Quantum energy of scalar vibrations on a three-dimensional net with coordination 3, 4 and 7 at T = 1/10

The infinite net has sites A, B and C in each cell (r₁,r₂,r₃). The bonds are A–B, A–C, A–C(0,0,−1), B–C, B–C(0,1,0), B–C(0,1,−1), C–C(1,0,0) and their translates, where a bare letter means cell 0. Each site has one displacement u, with mass 1 and a pinning energy (1/2)u². Bonds have energy ½κ(u − u′)², with κ = 1 on every bond. With ħ and Boltzmann's constant 1, bound W, the excess of the quantum over the classical mean energy per mode.

Bounds are rounded outwards (lower ones down, upper ones up), and the gaps between them come from the printed numbers.

W is the mean of g = T(y coth y − 1), y = 5√x, over the eigenvalues x = ω² of D, the matrix of force constants. As a sum of 2Tx/(x + ν²) over Matsubara frequencies ν, g(x) has derivatives of alternating sign. The absolute entries of D map the site weights (1, 1, 2) to (9, 12, 25), at most 25/2 times as much, so x ≤ 25/2, and pinning gives x ≥ 1.

Summing the squares in a row of Dᵏ gives the diagonal of D²ᵏ.
At A, D²: 4² + 3×1² = 19; D⁴: 19² + 12² + 11² + 8² + 2² + 11×1² = 705; D⁶: 122² + 107² + 105² + 50² + 33² + 2×20² + 2×19² + 17² + 2×16² + 4×15² + 10×2² + 29×1² = 44239.
At B, D²: 5² + 4×1² = 29; D⁴: 29² + 2×13² + 12² + 8² + 2² + 16×1² = 1407; D⁶: 191² + 2×140² + 122² + 50² + 33² + 4×21² + 2×20² + 5×17² + 3×16² + 15² + 14² + 3×3² + 6×2² + 36×1² = 99439.
At C, D²: 8² + 7×1² = 71; D⁴: 71² + 2×16² + 2×13² + 2×12² + 11² + 2×2² + 19×1² = 6327; D⁶: 661² + 2×205² + 2×140² + 2×122² + 105² + 2×40² + 2×24² + 4×21² + 6×20² + 4×19² + 16² + 15² + 14² + 4×4² + 3² + 14×2² + 27×1² = 611757.

For k = 0, 1, …, the moments mₖ = ⟨xᵏ⟩ begin 1, 17/3, 119/3, 959/3, 2813, 26149, 755435/3, 7450607/3. The means of (25/2 − x)xᵏ begin 41/6, 187/6, 1057/6, 7097/6, 18027/2, 450305/6. Those of (x − 1)xᵏ begin 14/3, 34, 280, 7480/3, 23336, 676988/3, and with both factors 73/3, 145, 3020/3, 23492/3.

A Gauss, Radau or Lobatto rule replaces the spectrum by a few weighted nodes with the same moments up to order K, fixing none, one or both ends of x's range as nodes. The others are the roots of a polynomial that is orthogonal under the weight which vanishes at those ends. The rule integrates a Hermite interpolant of g, whose remainder has one sign, so rules with a node at 1 give lower bounds and the others upper bounds.
K = 1: Lobatto gives (41/69) g(1) + (28/69) g(25/2) ≈ 0.2377 + 0.6768, so W ≥ 0.914.
   Gauss gives g(17/3), so W ≤ 1.091.
K = 2: Radau gives (17/66) g(1) + (49/66) g(51/7) ≈ 0.1030 + 0.9277, so W ≥ 1.030.
   Radau gives 0.8607 g(187/41) + (272/1953) g(25/2) ≈ 0.8330 + 0.2323, so W ≤ 1.066.
K = 3: Lobatto gives 0.1675 g(1) + 0.7502 g(435/73) + 0.08231 g(25/2) ≈ 0.0670 + 0.8406 + 0.1373, so W ≥ 1.044.
   Gauss, from the roots of 34x² − 427x + 1071, gives 0.6088 g(3.463) + 0.3912 g(9.096) ≈ 0.506 + 0.551, so W ≤ 1.057.
K = 4: Radau, from the roots of 339x² − 4760x + 14340, gives 0.08203 g(1) + 0.62166 g(4.3770) + 0.2963 g(9.664) ≈ 0.0328 + 0.5881 + 0.4309, so W ≥ 1.0518.
   Radau, from the roots of 4184x² − 46659x + 104945, gives 0.51533 g(3.1248) + 0.44757 g(8.0270) + 0.037099 g(25/2) ≈ 0.4039 + 0.5893 + 0.0619, so W ≤ 1.0551.
K = 5: Lobatto, from the roots of 31235x² − 401216x + 1098620, gives 0.06030 g(1) + 0.5721 g(3.958) + 0.3467 g(8.888) + 0.02087 g(25/2) ≈ 0.0241 + 0.5119 + 0.4821 + 0.0348, so W ≥ 1.0529.
   Gauss, from the roots of 2441x³ − 45417x² + 246808x − 377344, gives 0.34344 g(2.5960) + 0.441174 g(5.87621) + 0.215388 g(10.1337) ≈ 0.24233 + 0.49061 + 0.32129, so W ≤ 1.0543.
K = 6: Radau, from the roots of 43378x³ − 881013x² + 5423944x − 9832772, gives 0.03382 g(1) + 0.437321 g(3.2703) + 0.348184 g(6.7101) + 0.180674 g(10.3297) ≈ 0.01353 + 0.35169 + 0.41615 + 0.27227, so W ≥ 1.05364.
   Radau, from the roots of 3031423x³ − 52752703x² + 265805276x − 377072892, gives 0.285989 g(2.41690) + 0.449580 g(5.33103) + 0.255326 g(9.65403) + 0.00910475 g(25/2) ≈ 0.19371 + 0.47406 + 0.37113 + 0.01518, so W ≤ 1.05408.

Gaps are relative to the last row's midpoint, W ≈ 1.05, and some odd K are skipped.
K | W ≥ | W ≤ | gap/W
6 | 1.05364 | 1.05408 | 0.042%
7 | 1.05380 | 1.05400 | 0.019%
8 | 1.053899 | 1.053970 | 0.0068%
10 | 1.053926 | 1.053941 | 0.0014%
12 | 1.0539343 | 1.0539370 | 0.00026%
14 | 1.05393540 | 1.05393604 | 6.1×10⁻⁵%
These rules and 16 exact moments took 0.1 s. The Wigner–Kirkwood series begins 85/18 − 2975/54 + 85625/81 − 8790625/378 ≈ −22249, with growing terms. Over a range of T, K = 8 gives:
T | W ≥ | W ≤
2/5 | 0.766961 | 0.766963
1/5 | 0.954148 | 0.954188
1/10 | 1.053899 | 1.053970
1/20 | 1.103899 | 1.103970
1/40 | 1.128899 | 1.128970

Taking diagonal elements on B alone, with moments 1, 5, 29, 191, 1407, 11395, …, bounds its kinetic energy per coordinate: 0.54771687 ≤ ⟨p²/2m⟩ ≤ 0.54771714, where classically it is 1/20.